Heat-bath dynamics of the antiferromagnetic Ising chain in a field

Each site of an infinite chain has a spin + or −. A configuration's weight has a factor 1/4 for each pair of equal neighbours and 2 for each + spin. At rate 1 each site is redrawn given all the others. Bound the generator's gap Δ in equilibrium.

All bounds are rounded outwards (lower ones down, upper ones up). The percentage width comes from the printed bounds, as does the percentage after “at least”, which is rounded down.

Minus the generator is H = Σhᵢ, with projectors hᵢ = 1 − (conditional average over site i). In each context, with a dot for that site, the odds of +:− are
1:8 in +·+
2:1 in +·− −·+
32:1 in −·−

Path coupling gives Δ ≥ κ if a one-site difference between two copies always heals faster, by κ, than it spreads. It spreads to a neighbour at the difference of that neighbour's two flip rates. The worst contexts, one for each net rate:
context | healing rate | spreading rates at offsets −1,1 | net
−+·+− | 1 | 10/33, 10/33 | 13/33
++·+− | 1 | 5/9, 10/33 | 14/99
++·++ | 1 | 5/9, 5/9 | −1/9
So it fails.

H² is H plus anticommutators, and only nearby ones can be negative. They obey {hᵢ,hⱼ} ≥ −c(hᵢ + hⱼ), with c the largest canonical correlation below 1 between the two sites, given the rest. The leading cases, one for each nonzero value:
context | joint weights | c²
+··+ | [[1,8], [8,4]] | 60²/(9·12·9·12) = 25/81
+··− | [[4,2], [32,1]] | 60²/(6·33·36·3) = 50/297
−··− | [[64,32], [32,1]] | 960²/(96·33·96·33) = 0.0918
So c ≤ 5/9: H² ≥ (1 − 2c)H has coefficient −1/9 and fails.

The transfer matrix on +, − is [[2,4], [8,1]]/4. From 8x² − 6x − 15 = 0 its top eigenvalue is (3 + √129)/8, with left vector (1, 0.6474) and right (1, 1.295). Unrounded, these give P(++) = 0.152, P(+−) = 0.392, P(−+) = 0.392, P(−−) = 0.064.

Upper bounds. A test function Σₓe^(ikx)uₓ gives Δ ≤ f/S, its Dirichlet form over its variance, per site. Below, [w] is 1 where the string w occurs and 0 elsewhere. For u = spin at k = π, f sums probability × rate × |change|² over one direction of each move that contributes: +(−→+)+ 0.338 × 1/9 × 4; +(−→+)− 0.0547 × 2/3 × 4; −(−→+)+ 0.0547 × 2/3 × 4; −(−→+)− 0.00885 × 32/33 × 4. S is the Fourier sum of the covariances at all distances, and both come from unrounded values. The best few distinct bounds from each length of string, with k the best multiple of π/2 or π/3 for each u:
u | mean | covariance at distance 0, 1, … | k | S | f | Δ ≤
spin | 0.0880 | 0.992, −0.578, 0.336 | π | 3.76 | 0.476 | 0.127
[++] | 0.152 | 0.129, 0.0193, −0.0112 | 2π/3 | 0.1328 | 0.1104 | 0.832
[+−] | 0.392 | 0.238, −0.154, 0.0897 | π | 0.976 | 0.192 | 0.197
[+−+] | 0.338 | 0.224, −0.114, 0.0956 | π | 0.910 | 0.128 | 0.141
[−+−] | 0.283 | 0.203, −0.0802, 0.0956 | π | 0.8210 | 0.1544 | 0.189
[+−+−] | 0.244 | 0.184, −0.0594, 0.0919, −0.0594 | π | 0.771 | 0.179 | 0.233
Optimizing u on 2, 3, 4, 7, 9 sites (2, 4, 8, 64, 256 parameters, 0.5 s) gives Δ ≤ 0.1268, 0.12562, 0.12561, 0.12560, 0.12560 at k = π.

Lower bounds. Let εₘ be the least nonzero level of m consecutive terms with the worst fixed boundary. Terms more than 1 apart commute, so their products are ≥ 0, and ‖h‖ ≤ 1. Squaring the block and adding its translates, as Knabe did, then gives Δ ≥ (mεₘ − 1)/(m − 1). Gosset and Mozgunov's weights j(m + 1 − j) on the terms give (75/77)(ε₈ − 1/15) at m = 8. A semidefinite program also finds a γ for which H² − γH splits into positive m-term pieces and positive distant products, so Δ ≥ γ.
m | largest matrix | εₘ ≥ | that boundary | Knabe | Gosset–Mozgunov | unknowns in the program | γ | seconds
2 | 4 | 4/9 | +…+ | none | none | 4 | 0.109 | 0.02
3 | 8 | 0.3347 | +…+ | 0.00205 | 0.0481 | 24 | 0.1217 | 0.03
4 | 16 | 0.2620 | +…+ | 0.016 | 0.0738 | 112 | 0.12493 | 0.05
5 | 32 | 0.2260 | +…+ | 0.0325 | 0.0909 | 480 | 0.12528 | 0.1
6 | 64 | 0.1998 | +…+ | 0.0397 | 0.0960 | 1984 | 0.12543 | 2
7 | 128 | 0.1840 | +…+ | 0.048 | 0.100 | – | not run | 0.04
8 | 256 | 0.1720 | +…+ | 0.0537 | 0.102 | – | not run | 0.2

So 0.12543 ≤ Δ ≤ 0.12560, a width of 0.14% of the upper bound. The level ε₈ exceeds Δ by at least 36%.